LiHe⁴⁺ at a bond length of 0.5 in a magnetic field of 15: finding a lower bound with a short, complete proof

An electron moves around two fixed nuclei on the z axis: A, of charge 3, at z = −0.25, and B, of charge 2, at z = 0.25. Its distances are a from A, b from B and ρ from the axis. A magnetic field of strength 15 is parallel to z. In the symmetric gauge, and with spin left out, it adds 15²/8 times the squared distance from the axis. E is the lowest level with angular momentum 0 about the z axis. In atomic units, without the constant Coulomb energy between A and B,
  H = −∇²/2 + V, with V = −3/a − 2/b + 225ρ²/8.
A large variational calculation gives a computed E, which guides the searches but is not used in the proofs. The task is to prove a lower bound without a basis set, and to find an upper bound.

Use the prolate spheroidal coordinates λ = 2(a + b) and μ = 2(a − b), and let p = λ² − μ², so that λ ≥ 1, −1 ≤ μ ≤ 1 and V = 225(1 − μ²)(λ² − 1)/128 − 20λ/p + 4μ/p. The lowest state is unique and has no nodes, so it is a function of λ and μ. With Δ = ∇²,
  |∇λ|² = 16(λ² − 1)/p, |∇μ|² = 16(1 − μ²)/p, ∇λ·∇μ = 0, Δλ = 32λ/p, Δμ = −32μ/p.

The local energy of φ = exp(−S) is
  W = Hφ/φ = V + ΔS/2 − |∇S|²/2.
For any state ψ of this form, integration by parts gives ⟨ψ|H − W|ψ⟩ = ∫|∇ψ − ψ∇φ/φ|²/2 ≥ 0, so E ≥ inf W (Barta's inequality). Here S must be finite inside the region. It may have cusps, but no kink across a surface, which would add a delta function to W. To be checked by hand, the proof must be short, so allow at most 20 terms in the numerator of W minus a constant, as one fraction in λ and μ. Limits are for ε → 0⁺. Proved bounds are rounded outwards, the window comes from the printed bounds, and its percentage is rounded up.

A beam search adds simple terms to S one at a time, within that limit, with constants sized from the variational calculation. At each step it keeps up to three forms of S, judged by their gap to the computed E and the length of the numerator, and in all it tries about 90. The steps below retrace the start of the winning form, and show in hindsight that all but the last fall short of the final bound. Each new term is compared with others that are picked afterwards, from those that do clearly worse, or from the best few of those that are too long for the search.

Start with S = αλ + βμ, for which
  W = −8α²(λ² − 1)/p − 8β²(1 − μ²)/p + 225(1 − μ²)(λ² − 1)/128 + 4(4α − 5)λ/p + 4(1 − 4β)μ/p.
A search over simple configurations finds a few that bound inf W from above.
  At λ = 1 + ε, μ = −1 (at A), εW tends to C₁ = 8α + 8β − 12, which must not be negative.
  At λ = 2, μ = 1 (on the axis, 0.25 from B), W is W₁ = −8α² + 32α/3 − 16β/3 − 12.
So inf W ≤ W₁ + 2C₁/3 = −8α² + 16α − 20 = −12 − 8(α − 1)². Whatever the coefficients, that is at most −12.

Some candidates for a term γf, with all the coefficients optimized (computed):
  f | terms in the numerator | best γ | inf W
  1/(3 − μ) | 30 | −5.5 | −8.9
  λ²(1 − μ²) | 15 | 0.11 | −7.2
  μ⁴ | 13 | −0.11 | −9.3
The winning form has f = λ²(1 − μ²), for which Δf = −32(1 − 2λ² − μ²)/p, so that S = αλ + βμ + γλ²(1 − μ²).
The winning form has two more terms, (1 − μ²)(λ² − 1) and λ(1 − μ²)(λ² − 1)/(1 + λ), which raise inf W to about −6.38 (computed). But no short proof is found beyond this step, so stop here.
This step's optimum has α ≈ 1.03, β ≈ 0.250 and γ ≈ 0.110. To leave room to round the coefficients, aim for E ≥ −7.4. No short proof of that is found, so settle for E ≥ −8. The best bound proved along the way is E ≥ −6.6, with S = λ + 11μ/40 + 7λ²(1 − μ²)/40 − (1 − μ²)(λ² − 1)/4 + λ(1 − μ²)(λ² − 1)/(4(1 + λ)), but its proof is not short enough to check by hand.

Round the coefficients to fractions one at a time, optimizing the rest again. Repeat with larger denominators, and keep the shortest proof found. With S = λ + μ/4 + λ²(1 − μ²)/8,
  ∂S/∂λ = 1 + λ(1 − μ²)/4
  ∂S/∂μ = 1/4 − λ²μ/4
  ΔS = −4(1 − 8λ + 2μ − 2λ² − μ²)/p
Multiply W + 8 by D = 128(λ² − μ²), which is positive, one part at a time:
  D(V + 8) = −2560λ + 512μ + 799λ² − 799μ² + 225λ⁴ − 225μ⁴ − 225λ⁴μ² + 225λ²μ⁴
  DΔS/2 = −256 + 2048λ − 512μ + 512λ² + 256μ²
  D|∇S|²/2 = 64(4 + λ − λμ²)²(λ² − 1) + 64(1 − λ²μ)²(1 − μ²)
    = −960 − 512λ + 960λ² − 64μ² + 512λ³ − 128λ²μ + 512λμ² + 64λ⁴ + 128λ²μ² − 512λ³μ² + 128λ²μ³ − 64λ⁴μ² − 64λ²μ⁴
  N = D(W + 8) = 704 + 351λ² − 479μ² − 512λ³ + 128λ²μ − 512λμ² + 161λ⁴ − 128λ²μ² − 225μ⁴ + 512λ³μ² − 128λ²μ³ − 161λ⁴μ² + 289λ²μ⁴
W is lowest near λ = 2, μ = −0.51, so try simple squares, including some that are small there, along with factors that can't be negative in any configuration, and choose among them by linear programming:
  N = 128λ²(1 − μ²)(2 − λ)² + 30(1 − μ²)(4 − λ²)² + 256(1 + 2μ)²(λ − 1)²/9 + 1024(1 + λμ)²(1 − μ)/9 + 256μ⁴(λ² − 1) + (1 − μ²)(457 + 512λ + 27λ⁴ + 30λ²μ²)/9 + (1 − μ²)²(93 + 109λ²)/3 + 128λ²(1 + μ)(1 − μ²)/9
In the final forms, every term is a product of squares and of factors that are nonnegative in the allowed ranges, so W ≥ −8 everywhere, and E ≥ −8.

For an upper bound, try ψ = P exp(−S), with S = αλ and P a polynomial. With the parameters optimized (computed), a constant polynomial gives −5.02. Add up to three more terms, one at a time, for as long as each closes at least 5% of the gap to the computed E and leaves the working short.
For the first of them, 11 candidates are tried. The best, and a few of those that do clearly worse, would give:
  (1 − μ²)(λ² − 1): −5.30
  μ²: −5.20
  λ²μ²: −5.33
  λ³: −5.17
  λμ: −5.22
Keep λ²μ².
The other 10 are tried for the next term, and are listed in the same way:
  μ²: −5.33
  λμ: −5.58
  λ³: −5.43
  λ: −5.44
  μ⁴: −5.33
Keep λμ.
The other nine are tried for the next term, and are listed in the same way:
  (1 − μ²)(λ² − 1): −5.58
  λ²: −5.65
  μ⁴: −5.58
  λ: −5.71
  λ³: −5.64
Keep λ.

Take S = 7λ/4 and P = 5 + 3λ²μ² − 4λμ + 7λ. By the variational principle E ≤ ⟨WP² + |∇P|²/2⟩/⟨P²⟩, where ⟨X⟩ is the mean of X with weight exp(−2S). Here
  W = V + ΔS/2 − |∇S|²/2 = 49/(2p) − 225/128 + 8λ/p + 4μ/p − 49λ²/(2p) + 225λ²/128 + 225μ²/128 − 225λ²μ²/128
  P² = 25 + 70λ + 49λ² − 40λμ − 56λ²μ + 46λ²μ² + 42λ³μ² − 24λ³μ³ + 9λ⁴μ⁴
  |∇P|²/2 = −8(49 − 56μ − 65λ² + 16μ² + 56λ²μ + 84λμ² + 48λ³μ − 48λμ³ − 84λ³μ² − 36λ⁴μ² + 36λ²μ⁴)/p
The volume element is proportional to λ² − μ², with μ from −1 to 1 and λ from 1 to ∞. Every integrand is then a polynomial times exp(−kλ), and the integrals Aₙ of λⁿ exp(−kλ) obey Aₙ = A₀ + nAₙ₋₁/k.
With the exact means, ⟨P²⟩ ≈ 334.6 and ⟨WP² + |∇P|²/2⟩ ≈ −1909, which proves E ≤ −5.70.

Together, −8 ≤ E ≤ −5.70, a window of 2.3. The continuum starts at 7.5, so the state is bound, and the window is at most 18% of its binding energy.